The spinless Salpeter equation for two quarks of mass 1.6 GeV in a hybrid string potential

In the continuum in three dimensions (ħ = c = 1, r in GeV⁻¹), H = 2√(p² + 2.56) + V(r), with V = √(1.25 + 0.04r²) + 0.05/r. Bound the lowest level E for ℓ = 0, 1 and 3. Gaps are relative to the kinetic energy, without the rest mass.

Bounds are rounded outwards (lower ones down, upper ones up). Gaps and other percentages come from the printed numbers.

Two local substitutes for the root give lower bounds. One is Herbst's inequality, which in the sector ℓ is |p| ≥ C/r with C = 2Γ(ℓ/2 + 1)²/Γ(ℓ/2 + ½)². It's applied after √(p² + 2.56) ≥ s|p| + 1.6√(1 − s²) for any s in [0, 1]. The other uses that the square root is operator monotone: for any φ(r), 2.56 + p² ≥ M = 2.56 + φ′ + (2ℓ + 2)φ/r − φ², so H ≥ V + 2√M if M ≥ 0. From above, the root lies below each tangent (2.56 + p² + μ²)/(2μ), which gives a Schrödinger operator, and Ritz's method can take it exactly in momentum space. All bounds are proved in interval arithmetic. Brackets show the gap to the best bound on the other side.

For ℓ = 0, where the kinetic energy is about 0.138 (uncertified):
- With C = 2/π and s = 0.19, V + 0.38C/r ≥ 1.3332, with its minimum at r ≈ 2.1, and the mass adds about 3.1417, so E ≥ 4.474 (118%).
- φ = 1.6r/√(100 + r²) gives M = 2.56 + 4.8/√(100 + r²) − 2.56r²/(100 + r²) − 1.6r²/(100 + r²)^(3/2) and E ≥ 4.6296 (5.0%), tightest at r ≈ 3.0.
- φ = 1.6r/√(100 + r²) − 0.057r e^(−r) gives M = 2.56 + 4.8/√(100 + r²) − 2.56r²/(100 + r²) − 0.171e^(−r) + 0.057r e^(−r) − 1.6r²/(100 + r²)^(3/2) + 0.1824r²e^(−r)/√(100 + r²) − 0.003249r²e^(−2r) and E ≥ 4.6342 (1.7%), tightest at r ≈ 1.4 and 3.0.
- The best φ solves a Klein–Gordon problem: a validated node count shows 2.56 + p² ≥ max(4.63644 − V, 0)²/4, so E ≥ 4.63644 (0.077%).
- The nonrelativistic tangent μ = 1.6 adds 3.2 to the level of p²/1.6 + V, at most 1.441278, so E ≤ 4.64128 (3.5%).
- The tangent μ = 1.669 adds about 3.202853 to the level of p²/1.669 + V, at most 1.435503, so E ≤ 4.63836 (1.4%).
- The radial function e^(−0.51r) has ⟨V⟩ ≈ 1.320435 and ⟨p²⟩ = 0.2601, so Jensen's inequality would put its kinetic term below 3.358631. Its momentum density, ∝ p²/(p² + 0.2601)⁴, gives about 3.351201, so E ≤ 4.67164 (26%).
- Polynomials of 4, 6 and 8 terms times e^(−1.5r) give E ≤ 4.639679, 4.636580 and 4.636546 (3.2 s).
So 4.63644 ≤ E ≤ 4.636546, a gap of 0.077%. The last Ritz step gained 32% of that.

For ℓ = 1, where the kinetic energy is about 0.228 (uncertified):
- With C = π/2 and s = 0.3, V + 0.6C/r ≥ 1.5983, with its minimum at r ≈ 3.2, and the mass adds about 3.0526, so E ≥ 4.650 (72%).
- φ = 1.6r/√(100 + r²) gives M = 2.56 + 8/√(100 + r²) − 2.56r²/(100 + r²) − 1.6r²/(100 + r²)^(3/2) and E ≥ 4.8081 (2.9%), tightest at r ≈ 3.1.
- φ = 2.09273r/√(100 + r²) − 0.592762r/(10 + r) gives M = 2.56 + 10.46365/√(100 + r²) − 2.96381/(10 + r) − 4.3795188529r²/(100 + r²) + 2.48098164052r²/((10 + r)√(100 + r²)) + 0.592762r/(10 + r)² − 0.351366788644r²/(10 + r)² − 2.09273r²/(100 + r²)^(3/2) and E ≥ 4.8135 (0.53%), tightest at r ≈ 2.3.
- The best φ gives E ≥ 4.81455 (0.066%).
- The nonrelativistic tangent μ = 1.6 adds 3.2 to the level of p²/1.6 + V, at most 1.625420, so E ≤ 4.82542 (4.8%).
- The tangent μ = 1.71 adds about 3.207076 to the level of p²/1.71 + V, at most 1.610514, so E ≤ 4.81759 (1.3%).
- The radial function r e^(−0.64r) has ⟨V⟩ ≈ 1.407421 and ⟨p²⟩ = 0.4096, so Jensen's inequality would put its kinetic term below 3.446506. Its momentum density, ∝ p⁴/(p² + 0.4096)⁶, gives about 3.438280, so E ≤ 4.84571 (14%).
- Polynomials of 4, 6 and 8 terms times r e^(−2r) give E ≤ 4.86846, 4.81661 and 4.81470 (3.5 s).
So 4.81455 ≤ E ≤ 4.81470, a gap of 0.066%.

For ℓ = 3, where the kinetic energy is about 0.391 (uncertified):
- With C = 9π/8 and s = 0.42, V + 0.84C/r ≥ 2.1025, with its minimum at r ≈ 4.8, and the mass adds about 2.9041, so E ≥ 5.006 (39%).
- φ = 63.6r/(400 + r²) gives M = 2.56 + 572.4/(400 + r²) − 4172.16r²/(400 + r²)² and E ≥ 5.1488 (2.3%), tightest at r ≈ 2.3.
- φ = 59r/(400 + r²) + 0.0823r/√(25 + r²) gives M = 2.56 + 0.7407/√(25 + r²) − 0.00677329r²/(25 + r²) + 531/(400 + r²) − 0.0823r²/(25 + r²)^(3/2) − 9.7114r²/((400 + r²)√(25 + r²)) − 3599r²/(400 + r²)² and E ≥ 5.15732 (0.13%), tightest at r ≈ 4.1 and 6.9.
- The best φ gives E ≥ 5.15762 (0.049%).
- The nonrelativistic tangent μ = 1.6 adds 3.2 to the level of p²/1.6 + V, at most 1.984709, so E ≤ 5.18471 (6.9%).
- The tangent μ = 1.8 adds about 3.222222 to the level of p²/1.8 + V, at most 1.940060, so E ≤ 5.16229 (1.2%).
- The radial function r³ e^(−0.84r) has ⟨V⟩ ≈ 1.579471 and ⟨p²⟩ = 0.7056, so Jensen's inequality would put its kinetic term below 3.614195. Its momentum density, ∝ p⁸/(p² + 0.7056)¹⁰, gives about 3.603950, so E ≤ 5.18343 (6.6%).
- Polynomials of 4, 6 and 8 terms times r³ e^(−1.5r) give E ≤ 5.1581047, 5.1578199 and 5.1578115 (3.8 s).
So 5.15762 ≤ E ≤ 5.1578115, a gap of 0.049%. The last Ritz step gained 4.4% of that.

The step from ℓ = 0 to ℓ = 1 is therefore between 0.17800 and 0.17826 GeV.